Heisenberg network of six spins with a staggered mode

With Pauli matrices X, Y, Z, and no cut-off on the quanta, whose energy is the unit,
H = h + a†a + gV(a + a†), g = 0.4,
h = 0.25(X₁X₂ + Y₁Y₂ + Z₁Z₂ + X₁X₃ + Y₁Y₃ + Z₁Z₃ + X₂X₃ + Y₂Y₃ + Z₂Z₃ + X₂X₆ + Y₂Y₆ + Z₂Z₆ + X₃X₄ + Y₃Y₄ + Z₃Z₄ + X₃X₅ + Y₃Y₅ + Z₃Z₅ + X₄X₅ + Y₄Y₅ + Z₄Z₅ + X₅X₆ + Y₅Y₆ + Z₅Z₆),
V = Z₁ − Z₂ − Z₃ + Z₄ + Z₅ + Z₆.
Enclose the lowest energy E.

Bounds are rounded outwards (lower ones down, upper ones up). Gaps come from the printed numbers.

h has the lowest level −2.441. With |A|² = A†A, dropping |a + gV|² leaves h − 0.16V² ≥ −6.487, where
V² = 6 − 2(Z₁Z₂ + Z₁Z₃ − Z₁Z₄ − Z₁Z₅ − Z₁Z₆ − Z₂Z₃ + Z₂Z₄ + Z₂Z₅ + Z₂Z₆ + Z₃Z₄ + Z₃Z₅ + Z₃Z₆ − Z₄Z₅ − Z₄Z₆ − Z₅Z₆).
The bound ignores the commutators
C = [h, V] = i(X₁Y₂ − Y₁X₂ + X₁Y₃ − Y₁X₃ − X₂Y₆ + Y₂X₆ − X₃Y₄ + Y₃X₄ − X₃Y₅ + Y₃X₅),
D = [V, C] = −4(X₁X₂ + Y₁Y₂ + X₁X₃ + Y₁Y₃ + X₂X₆ + Y₂Y₆ + X₃X₄ + Y₃Y₄ + X₃X₅ + Y₃Y₅),
C†C = 10 − 2(Z₁Z₂ + Z₁Z₃ − X₁X₄ − Y₁Y₄ − X₁X₅ − Y₁Y₅ − X₁X₆ − Y₁Y₆ − X₂X₃ − Y₂Y₃ + Z₂Z₆ + Z₃Z₄ + Z₃Z₅ − X₄X₅ − Y₄Y₅) − 2(X₁Y₂X₃Y₄ − X₁Y₂Y₃X₄ − Y₁X₂X₃Y₄ + Y₁X₂Y₃X₄ + X₁Y₂X₃Y₅ − X₁Y₂Y₃X₅ − Y₁X₂X₃Y₅ + Y₁X₂Y₃X₅ + X₁X₂Y₃Y₆ − X₁Y₂Y₃X₆ − Y₁X₂X₃Y₆ + Y₁Y₂X₃X₆ − X₂X₃Y₄Y₆ + X₂Y₃X₄Y₆ + Y₂X₃Y₄X₆ − Y₂Y₃X₄X₆ − X₂X₃Y₅Y₆ + X₂Y₃X₅Y₆ + Y₂X₃Y₅X₆ − Y₂Y₃X₅X₆).

Eigenstates have ⟨[H, Va]⟩ = ⟨(C − V)a − gV²⟩ = 0. Adding cg times this and its adjoint turns the square into |a + g(1 − c)V − gcC|², and leaves h − g²[(1 + c²)V² − c(1 − c)D + c²C†C]. Its lowest level, a lower bound on E for any c, is at least −6.469 at c = 0.02, −6.463 at 0.03, −6.458 at 0.05, −6.484 at 0.1 and −6.564 at 0.15 (near the best of eleven values tried, 20 ms in all). For c = 0.05 the operator is
h − 0.1604V² + 0.0076D − 0.0004C†C = −0.9664 + 0.2196(X₁X₂ + Y₁Y₂ + X₁X₃ + Y₁Y₃ + X₂X₆ + Y₂Y₆ + X₃X₄ + Y₃Y₄ + X₃X₅ + Y₃Y₅) + 0.5716(Z₁Z₂ + Z₁Z₃ + Z₂Z₆ + Z₃Z₄ + Z₃Z₅) − 0.0008(X₁X₄ + Y₁Y₄ + X₁X₅ + Y₁Y₅ + X₁X₆ + Y₁Y₆) − 0.3208(Z₁Z₄ + Z₁Z₅ + Z₁Z₆ − Z₂Z₄ − Z₂Z₅ − Z₃Z₆ + Z₄Z₆) + 0.2492(X₂X₃ + Y₂Y₃ + X₄X₅ + Y₄Y₅) − 0.0708(Z₂Z₃ + Z₄Z₅ + Z₅Z₆) + 0.25(X₅X₆ + Y₅Y₆) + 0.0008(X₁Y₂X₃Y₄ − X₁Y₂Y₃X₄ − Y₁X₂X₃Y₄ + Y₁X₂Y₃X₄ + X₁Y₂X₃Y₅ − X₁Y₂Y₃X₅ − Y₁X₂X₃Y₅ + Y₁X₂Y₃X₅ + X₁X₂Y₃Y₆ − X₁Y₂Y₃X₆ − Y₁X₂X₃Y₆ + Y₁Y₂X₃X₆ − X₂X₃Y₄Y₆ + X₂Y₃X₄Y₆ + Y₂X₃Y₄X₆ − Y₂Y₃X₄X₆ − X₂X₃Y₅Y₆ + X₂Y₃X₅Y₆ + Y₂X₃Y₅X₆ − Y₂Y₃X₅X₆).

The adiabatic bound works with the coordinate q = (a + a†)/2 instead. The zero-point energy of an oscillator of frequency κ gives a†a ≥ (1 − κ²)q² − (1 − κ)/2, and what is left can be minimized at each q. The lowest level of h + 0.8qV is concave in q, so it lies above its chords, and its slope is at most 4.8 in size. At q = 0, ±0.4, …, ±2.8 it is at least −2.442, −3.175, −4.761, −6.553, −8.405, −10.283, −12.174, −14.073. With κ = 0.05 the worst piece is −0.828 − 4.7275q + 0.9975q² − 0.475, at q ≈ 2.370, so E ≥ −6.905. A finer and wider grid gives −6.904 at κ = 0.05, and a coherent state at q = 2.4 gives E ≤ −6.413.

Ritz gives −3.132 with 1 quantum, −4.020 with 2, −5.210 with 4, −6.183 with 8 and −6.41985 with 16. From below, E ≥ x if every 64×64 pivot Fₙ = h + n − x − (n + 1)g²VFₙ₊₁⁻¹V is positive, where a completed square shows Fₙ ≥ n/2 for large n. With that and Ritz at 42 quanta, E is in [−6.4204942, −6.4204941] (0.2 s). Relative to the shift from h's level (≈ 3.98) the gaps are 1.7% (square), 0.94% (commutator) and 12% (adiabatic).

uncertified means | h | V² | D | C†C
lowest level at c = 0 | −0.94 | 34.66 | 7.16 | 19.53
at c = 0.05 | −0.89 | 34.96 | 6.31 | 19.67
Ritz state, with ⟨a†a⟩ ≈ 5.6 | −0.81 | 35.30 | 5.10 | 20.00

As g varies, with the lower bounds on the left:
g | square | commutator (c) | adiabatic (κ) | E | coherent state
0.1 | −2.538 | −2.518 (0.25) | −2.566 (0.8) | [−2.496, −2.495] | −2.441
0.2 | −2.860 | −2.789 (0.2) | −2.966 (0.25) | [−2.703, −2.702] | −2.559
0.3 | −4.129 | −4.086 (0.1) | −4.488 (0.1) | [−4.027, −4.026] | −4.006
0.4 | −6.487 | −6.458 (0.05) | −6.904 (0.05) | [−6.421, −6.420] | −6.413
0.6 | −13.565 | −13.551 (0.02) | −14.031 (0) | [−13.532, −13.531] | −13.522
0.8 | −23.600 | −23.592 (0.01) | −24.081 (0) | [−23.581, −23.580] | −23.577